The order of the low levels of H₈⁶⁺ (cube, R = 2 bohr)

Two electrons move in the continuum around fixed nuclei: H(1), H(2), H(3) and H(4) go round the base of a cube of edge R, and H(5), H(6), H(7) and H(8) lie above them in that order, where R = 2. In atomic units Ĥ = h₁ + h₂ + 1/r₁₂, with h = −∇²/2 − 1/r_H(1) − 1/r_H(2) − 1/r_H(3) − 1/r_H(4) − 1/r_H(5) − 1/r_H(6) − 1/r_H(7) − 1/r_H(8). Energies omit the nuclear repulsion, 12·1/2 + 12·1/2.8284 + 4·1/3.4641 ≈ 11.397. The point group is Oh, with H(1) at (1.00, −1.00, 1.00) and the others placed by symmetry. Levels are numbered 1¹A₁g, 2¹A₁g, … in each sector. How much of their order can be proved?

Bounds are rounded outwards (lower ones down, upper ones up). Gaps come from the printed numbers.

The states of h below −1.72 are counted by the eigenvalues above 1 of its Birman–Schwinger kernel. Expanding that in 1120 Sturmians, with a bound on the rest, shows that eigenvalue number 21 is at most 0.966, so there are only 20: 2×a₁g + 3×t₁u + t₂g + eg + a₂u + t₂u. Gaussian orbitals |i⟩ approximate those, and a₁g + eg + a₂u more allow for correlation. Bounds on their residuals prove h ≥ Σ eᵢ|i⟩⟨i| − 1.72(1 − P), where P projects on all 24. These are the main ones used below, with their radius about the centre of charge and their e:

orbital | √⟨r²⟩ | e
1a₁g | 1.52 | −3.966
1t₁u | 1.85 | −3.339
1t₂g | 2.11 | −2.755
2a₁g | 2.36 | −2.449
1eg | 2.3 | −2.354
1a₂u | 2.3 | −2.211

Without repulsion a configuration has its bare energy, the sum of its e. A state with an electron outside P is only known to lie above −3.966 − 1.72 = −5.686, a ceiling on every bound from these orbitals. Bazley's projection restores part of the repulsion: by Cauchy–Schwarz, 1/r₁₂ is at least the operator that is (Q r₁₂ Q)⁻¹ on a set Q of configurations and 0 elsewhere, so that replacement lowers every level. Here Q holds all 576 products, and the true Ĥ in the same space gives upper bounds (37 s). Each gap is relative to the level's distance below the one-electron ion at −3.965.

level | leading configuration (uncertified) | its bare energy | lower | upper | gap
1¹A₁g | (1a₁g)² 96% | −3.966 − 3.966 = −7.932 | −7.376 | −7.356 | 0.59%
1³T₁u | 1a₁g 1t₁u 99% | −3.966 − 3.339 = −7.305 | −6.891 | −6.880 | 0.38%
1¹T₁u | 1a₁g 1t₁u 95% | −3.966 − 3.339 = −7.305 | −6.728 | −6.688 | 1.5%
1¹T₂g | 1a₁g 1t₂g 55% | −3.966 − 2.755 = −6.721 | −6.361 | −6.349 | 0.50%
1³T₂g | 1a₁g 1t₂g 99% | −3.966 − 2.755 = −6.721 | −6.302 | −6.274 | 1.2%
1¹Eg | (1t₁u)² 91% | −3.339 − 3.339 = −6.678 | −6.253 | −6.239 | 0.62%
1³T₁g | (1t₁u)² 99% | −3.339 − 3.339 = −6.678 | −6.253 | −6.238 | 0.66%
2¹A₁g | (1t₁u)² 91% | −3.339 − 3.339 = −6.678 | −6.139 | −6.084 | 2.6%
2¹T₂g | (1t₁u)² 52% | −3.339 − 3.339 = −6.678 | −6.090 | −6.009 | 4.0%
1³A₁g | 1a₁g 2a₁g 98% | −3.966 − 2.449 = −6.415 | −6.016 | −5.997 | 0.94%
3¹A₁g | 1a₁g 2a₁g 92% | −3.966 − 2.449 = −6.415 | −5.927 | −5.882 | 2.3%
1³Eg | 1a₁g 1eg 98% | −3.966 − 2.354 = −6.320 | −5.917 | −5.903 | 0.72%
2¹Eg | 1a₁g 1eg 89% | −3.966 − 2.354 = −6.320 | −5.866 | −5.834 | 1.7%
1³A₂u | 1t₁u 1t₂g 50% | −3.339 − 2.755 = −6.094 | −5.830 | −5.819 | 0.59%
1¹A₂u | 1a₁g 1a₂u 80% | −3.966 − 2.211 = −6.177 | −5.811 | −5.795 | 0.87%
1¹Eu | 1t₁u 1t₂g over 99% | −3.339 − 2.755 = −6.094 | −5.748 | −5.733 | 0.85%
1³T₂u | 1t₁u 1t₂g 97% | −3.339 − 2.755 = −6.094 | −5.747 | −5.731 | 0.91%

The same calculation puts every other level at −5.725 or above, so exactly 4·1 + 3·2 + 5·3 + 1·6 + 4·9 = 67 states lie lower, counting each level's spin and spatial degeneracy. The proved order is 1¹A₁g < 1³T₁u < 1¹T₁u < 1¹T₂g < 1³T₂g < {1¹Eg, 1³T₁g} < {2¹A₁g, 2¹T₂g, 1³A₁g} < {3¹A₁g, 1³Eg} < 2¹Eg < 1³A₂u < 1¹A₂u < {1¹Eu, 1³T₂u}, with chains of overlapping enclosures in braces. Within braces, 2¹A₁g lies below 1³A₁g. Repulsion puts 1³A₂u below 1¹A₂u, although 1t₁u 1t₂g starts 0.083 above 1a₁g 1a₂u.

Separate Temple–Lehmann bounds with correlated Gaussians narrow 1¹A₁g to [−7.359621, −7.359492], 1³T₁u to [−6.882251, −6.882146] and 1¹T₁u to [−6.697582, −6.697366].

Where one configuration makes up at least half of both a triplet and a singlet of the same symmetry, the best of these enclosures test Hund's rule. The means are those of the pure configuration in each spin:

configuration | levels | ⟨r₁₂⟩ | ⟨1/r₁₂⟩ | singlet − triplet | lower level
1a₁g 1t₁u | 1³T₁u, 1¹T₁u | 2.57, 1.89 | 0.436, 0.676 | [0.184564, 0.184885] | triplet
1a₁g 1t₂g | 1³T₂g, 1¹T₂g | 2.48, 2.40 | 0.455, 0.549 | [−0.087, −0.047] | singlet
1a₁g 2a₁g | 1³A₁g, 3¹A₁g | 2.65, 2.51 | 0.434, 0.578 | [0.070, 0.134] | triplet
1a₁g 1eg | 1³Eg, 2¹Eg | 2.64, 2.59 | 0.433, 0.494 | [0.037, 0.083] | triplet